Free energy of the spin-½ anisotropic XY ferromagnet in a field on the square lattice with two types of bond at T = 8

The infinite square lattice has sites A and B in each cell (x,y). With a bare letter meaning cell 0, the bonds of type 1 are the translates of A–B, A–B(−1,0) and A–B(0,−1); those of type 2 are the translates of A–B(−1,−1). Each site has Pauli matrices X, Y, Z, and H is the sum of −2 XᵢXⱼ − YᵢYⱼ over bonds of type 1, −4 XᵢXⱼ − 2 YᵢYⱼ over bonds of type 2 and −2 Zᵢ over sites. Bound f = −T ln tr e^(−H/T) per site.

Bounds are rounded outwards (lower ones down, upper ones up). Gaps and their scale Δ come from the printed numbers, and Δ is rounded up.

Cover the lattice with copies of a tile of N sites. The product of their Gibbs states gives Nf ≤ −T ln tr e^(−H_tile/T) + ⟨cut bonds⟩ (Gibbs–Bogoliubov). For a lower bound, put bonds related by H's symmetries in one class, and divide each coupling in the tile by the share of its class that the tiles keep. H is then the mean of that tiling's symmetric images, and as f is concave in H, Nf is at least the scaled tile's free energy.

The tile 1 = B, 2 = A(1,1) has these levels.
even number of ↓: on ↑↑, ↓↓, [−4, −2; −2, 4] gives −2√5, 2√5
odd number of ↓: on ↑↓, ↓↑, [0, −6; −6, 0] gives −6, 6
The trace is e^(3/4) + e^(0.5590) + e^(−0.559) + e^(−3/4) ≈ 4.9101, and the cut bonds average zero, so f ≤ −6.3651. It lacks a class of bond, and so gives no lower bound.

The tile 1 = B(0,−1), 2 = B, 3 = A(1,0), 4 = A(1,1), repeated by (1,0) and (0,2), has these levels.
even number of ↓: the characteristic polynomial has the factor E⁶ − 235E⁴ + 11987E² − 2025, and the levels are −12.661, −8.633, −3, −0.412, 0.412, 3, 8.633, 12.661
odd number of ↓: −12.353, −8.941, −3.308, −0.720, 0.720, 3.308, 8.941, 12.353
With them unrounded, the trace is e^(1.58) + e^(1.54) + e^(1.12) + e^(1.08) + e^(0.41) + … ≈ 24.964, so f ≤ −6.4348.

These are the bounds from the tiles found to keep the most squared coupling, with times that leave out that search.
N | bonds kept | f ≥ | f ≤ | time
2 | 1 of 4 | – | −6.3651 | <0.01 s
4 | 3 of 8 | – | −6.4348 | <0.01 s
6 | 6 of 12 | −7.6550 | −6.5124 | 0.01 s
8 | 9 of 16 | −7.4663 | −6.5517 | 0.04 s
10 | 12 of 20 | −7.3494 | −6.5750 | 0.6 s

Now order the sites by y, then x, then letter. Give each a shield, a few earlier sites, and let h be its bonds to earlier sites plus its field. By strong subadditivity, f is at least the mean over sites of ⟨h⟩ − T[S(site and shield) − S(shield)]. Each term alone is at least −T ln λmax(R), where R is e^(−h/T) traced over the site.
A has the earlier neighbours B(−1,0), B(0,−1), B(−1,−1), and R has eigenvalues 2.134, 2.138, 2.371, 2.414, 2.450, 2.505, 3.289, 3.296. Its shield then grows by B(1,−1).
B has the earlier neighbour A, and R has eigenvalues 2.137, 2.148. Its shield then grows by B(−1,0), B(0,−1), B(1,−1).
So −4 ln(3.296 × 2.148) gives f ≥ −7.83. The Markov entropy decomposition instead minimizes that mean over density matrices that agree wherever their images under H's symmetries overlap, with shields grown to k sites. Its gap to the best tiling's f ≤ −6.5750 is given relative to Δ = 1.35, the most that the best lower bound lets f lie below −T ln 2.
k | unknown averages | f ≥ | gap/Δ | time
1 | 48 | −7.6516 | 80% | 0.1 s
2 | 55 | −7.0834 | 38% | 0.1 s
3 | 75 | −7.0775 | 37% | 0.1 s
4 | 409 | −6.8864 | 23% | 0.8 s

These are some uncertified averages in the density matrices that attain those bounds.
average | k = 1 | k = 2 | k = 4
⟨XX⟩ on A, B | 0.240 | 0.330 | 0.318
⟨YY⟩ on A, B | 0.120 | 0.109 | 0.112
⟨XX⟩ on A, B(−1,0) | 0.727 | 0.501 | 0.338
⟨YY⟩ on A, B(−1,0) | 0.053 | 0.073 | 0.090
⟨XX⟩ on A, B(−1,−1) | 0.729 | 0.488 | 0.487
⟨YY⟩ on A, B(−1,−1) | 0.093 | 0.215 | 0.213
⟨Z⟩ on A | 0.158 | 0.183 | 0.191
⟨XX⟩ on B(−1,0), B(0,−1) | 0.964 | 0.930 | 0.234
⟨XX⟩ on B(−1,0), B(−1,−1) | 0.955 | 0.318 | 0.241

For comparison, the high-temperature series −T ln 2 − (43/4)T⁻¹ + (803/24)T⁻³ is no bound. It is set beside the bounds on f here.
T | k = 3 ≥ | tiles ≤ | series
32 | −22.571 | −22.453 | −22.516
16 | −11.868 | −11.628 | −11.754
8 | −7.078 | −6.575 | −6.824
4 | −5.565 | −4.573 | −4.937
2 | −5.405 | −4.037 | −2.579